Free energy of the lattice gas on the square lattice with second neighbours

The infinite square lattice with second neighbours has a site at each integer (x,y). Sites that differ by (1,0) or (0,1) share a bond of type 1, and those that differ by (1,−1) or (1,1) share a bond of type 2. Each site holds n = 0 or 1 particles. The Boltzmann weight has a factor (4/3)^(nᵢnⱼ) for each bond of type 1, (1/4)^(nᵢnⱼ) for each bond of type 2 and 6^nᵢ for each site. Bound κ = lim Z^(1/N), where Z sums these weights on a rectangle of N sites with free boundaries. The free energy per site is −kT ln κ.

Bounds are rounded outwards (lower ones down, upper ones up). Gaps and percentages come from the printed numbers.

Let λₙ and μₙ be the growth factors of Z per row on an open strip and on a cylinder, with rows of n sites. Building Z column by column instead uses a matrix S that is symmetric, because the weights are mirror symmetric. Rayleigh's principle for S, with half of a strip as trial vector, gives κ^(n−m) ≥ λₙ/λₘ for odd m < n, and tr Sⁿ gives κⁿ ≤ μₙ for even n (Calkin–Wilf).

Each growth factor is the top eigenvalue of a transfer matrix T. Rows equivalent under spatial symmetry form one class. Entry (i, j) sums the weights of all rows of class j that can follow one of class i.

Strip of 1, on 0, 1: T = [1 6; 1 8], so λ₁ = (9 + √73)/2 ≈ 8.7720.
Strip of 2, on 00, 01, 11: 6T = [6 72 288; 6 57 96; 6 24 32] has the characteristic factor x³ − 95x² − 2106x + 32256, so λ₂ ≈ 18.553.
Cylinder of 2, joined both ways round, on 00, 01, 11: 72T = [72 864 4608; 72 603 384; 72 72 32] maps (27, 10, 3) to (24408, 9126, 2760), so 24408/27 ≤ 72μ₂ ≤ 2760/3. Numerically, μ₂ ≈ 12.664.
Strip of 3, on 000, 001, 010, 011, 101, 111: 72T = [72 864 432 6912 2592 27648; 72 1008 108 2016 3456 9216; 72 216 576 2304 162 2304; 72 252 144 672 216 768; 72 1152 27 576 4608 3072; 72 288 36 192 288 256] maps (21, 16, 3, 2, 17, 2) to (129816, 99180, 18666, 12528, 105657, 12020), so 12020/2 ≤ 72λ₃ ≤ 12528/2. Numerically, λ₃ ≈ 86.014.
Cylinder of 3, on 000, 001, 011, 111: 216T = [216 3888 31104 110592; 216 2376 7560 9216; 216 945 1584 768; 216 324 216 64] maps (177, 38, 13, 7) to (1364472, 291312, 100110, 53800), so 291312/38 ≤ 216μ₃ ≤ 1364472/177. Numerically, μ₃ ≈ 35.607.

Each eigenvalue lies between a Rayleigh quotient and the largest ratio (Tv)ᵢ/vᵢ of a positive vector (Collatz–Wielandt), and what follows uses those enclosures unrounded, or the exact values. The table skips some odd n, takes the best m, and gives the least gap so far in ln κ over the estimated entropy, Δ ≈ 0.53 per site.
n | m | κ ≥ | κ ≤ | gap/Δ | time
2 | 1 | 2.1149 | 3.5587 | 98% | <0.01 s
3 | 1 | 3.1313 | – | 24% | <0.01 s
4 | 1 | 2.9635 | 3.3157 | 11% | <0.01 s
5 | 3 | 3.1895 | – | 7.3% | <0.01 s
6 | 1 | 3.1137 | 3.2759 | 5.0% | <0.01 s
8 | 3 | 3.1802 | 3.2651 | 4.4% | <0.01 s
10 | 5 | 3.2157 | 3.2615 | 2.7% | 0.01 s
12 | 7 | 3.2354 | 3.2602 | 1.4% | 0.05 s
14 | 9 | 3.2463 | 3.2596 | 0.77% | 0.2 s
15 | 13 | 3.2556 | – | 0.23% | 0.2 s
16 | 11 | 3.2523 | 3.2594 | 0.22% | 0.9 s

Parity matters here: λ₃/λ₂ = 4.636 exceeds κ. The trial vector may also weight the states 0, 1 along each side of the strip: (3, 1) lifts √(λ₃/λ₁) from 3.1313 to 3.2288, and (3, 1) lifts √(λ₅/λ₃) from 3.1895 to 3.2567.

Altogether 3.2567 ≤ κ ≤ 3.2594, so 1.18071 ≤ ln κ ≤ 1.18155. Averaging each interaction independently, like Pauling, gives κ ≈ 7 × (61/49)² × 484/2401 = 2.1868, whose logarithm lies 75% of Δ below the lower bound.